Sturmian bounds for HeH₂₄²⁵⁺ as a centred truncated octahedron

Nucleus 1 (charge 2) is at the origin; nuclei 2–25 (charge 1) are 1.2 from the origin along the permutations of (±2,±1,0). They are held fixed. An electron in ℝ³, at distances r₁, …, r₂₅ from them, has H = −½Δ − 2/r₁ − 1/r₂ − … − 1/r₂₅ in atomic units. We enclose its ground energy E.

Bounds are rounded outwards (lower ones down, upper ones up), and the ratios Mv/v up for E's lower bound and down for its upper one. Gaps and percentages of −E come from the printed bounds.

The point group Oh makes the sites within {2–25} equivalent. The table gives the distances Rᵢⱼ, the potential of the other charges Zⱼ, and ⟨H⟩ (rounded up) in each nucleus's own 1s orbital. Distances, overlaps and matrices are shown rounded, but used unrounded.
site | to 1 | to 2–25 | Σ Zⱼ/Rᵢⱼ | 1s energy
1 | – | 1.2 (×24) | 20.0 | −21.4
2 | 1.2 | 0.759 (×3), 1.07, 1.31 (×4), 1.52 (×2), 1.70 (×2), 1.86 (×2), 2.01 (×4), 2.15, 2.28 (×3), 2.4 | 17.4 | −14.7
Site 1 gives E ≤ −21.4, and merging all 26 units of charge gives E ≥ −338.

In the inner product of −½Δ + k²/2, k/rᵢ = Σₙ Pᵢₙ/n, where Pᵢₙ projects on the n² Sturmians of shell n about site i (hydrogen orbitals, all with exponent k). So H ≥ −k²/2 exactly when K = Σ ZᵢPᵢₙ/n is at most k (Birman–Schwinger). Past shell N, replacing 1/n by 1/(N+1) raises K and gives a lower bound on E, while replacing it by 0 gives an upper bound. As Σₙ Pᵢₙ = 1, either leaves a finite matrix.

For N = 1, K ≤ 13 + ½Σ ZᵢPᵢ₁, and that sum's nonzero eigenvalues are those of Mᵢⱼ = S(Rᵢⱼ)Zⱼ, with the overlap S(R) = (1+kR)e^(−kR). For a positive v, the top one lies between the least and greatest (Mv)ᵢ/vᵢ (Collatz–Wielandt). At k = 14.2, S(0.759) = 0.00025 and the rest are under 0.0005. With v = 1 the greatest ratio is 2.001. So K ≤ 13 + 2.001/2 ≤ 14.2, and E ≥ −100.82.
For the upper bound, K ≥ Σ ZᵢPᵢ₁. At k = 3.1, S(0.759) = 0.319, S(1.07) = 0.155, S(1.2) = 0.114, S(1.31) = 0.086, S(1.52) = 0.052, S(1.70) = 0.032, S(1.86) = 0.021, S(2.01) = 0.014, S(2.15) = 0.0099, S(2.28) = 0.0069 and S(2.4) = 0.0050. Here are M, with its columns summed over equivalent sites, and a v:
M | 1 | 2–25 | v | Mv/v
1 | 2 | 2.745 | 2 | 3.372
2 | 0.229 | 2.760 | 1 | 3.217
So K reaches 3.217 ≥ 3.1, and E ≤ −4.805.

More shells, with k tuned, give these bounds in interval arithmetic. Only functions invariant under Oh are needed, as the ground state is positive.
N | functions | tail 26/(N+1) | lower | upper | gap/(−E) | time
1 | 2 | 13 | −98.1 | −4.9 | 427% | 20 ms
2 | 6 | 26/3 | −50.1 | −8.6 | 190% | 10 ms
3 | 13 | 13/2 | −32.1 | −12.2 | 91% | 20 ms
4 | 24 | 26/5 | −24.2 | −15.7 | 39% | 20 ms
6 | 64 | 26/7 | −22.0 | −20.8 | 5.5% | 20 ms
8 | 134 | 26/9 | −21.86 | −21.75 | 0.50% | 50 ms
12 | 396 | 2 | −21.830 | −21.804 | 0.12% | 0.3 s
16 | 878 | 26/17 | −21.825 | −21.813 | 0.055% | 1.3 s
20 | 1646 | 26/21 | −21.8223 | −21.8166 | 0.026% | 5.4 s
From N = 12 to 20 the gap falls like N^−3.0. The upper bound passes site 1's −21.4 by N = 8. An uncertified Ritz calculation in 759 Gaussians gives −21.8177.

A cut only misprices the weight beyond it. Here, uncertified, are the N = 20 trial state's weights ⟨Pᵢₙ⟩ in percent, the Gaussians' ⟨1/rᵢ⟩ = −∂E/∂Zᵢ, and the same derivative of the N = 2 lower bound.
site | n=1 | 2 | 3 | 4 | 5 | 6 | 7 | n>7 | ⟨1/rᵢ⟩ | at N=2
1 | 33.6 | 37.2 | 20.4 | 7.3 | 1.4 | 0.1 | <0.1 | <0.1 | 2.27 | 10.0
2 | 0.5 | 3.1 | 10.5 | 22.8 | 30.2 | 22.5 | 8.0 | 2.4 | 0.830 | 3.33
So ⟨−½Δ⟩ ≈ −21.82 + 2×2.27 + 24×0.830 ≈ 2.6. Cutting only some sites from 16 shells to 2 drops the lower bound from −21.83 to −50.01 for {2–25} (129% of −E) and −21.90 for {1} (0.32%).

Changing the charge of {2–25}, at N = 16:
charge | E
0.25 | [−6.9157, −6.9088]
0.5 | [−11.8717, −11.8634]
0.75 | [−16.8435, −16.8341]
1 | [−21.825, −21.813]
1.25 | [−26.812, −26.799]
1.5 | [−31.803, −31.789]
E is concave in it, with slope −24⟨1/r₂⟩. So the chords from 1 to 0.5 and 1.5 prove 0.82 ≤ ⟨1/r₂⟩ ≤ 0.833.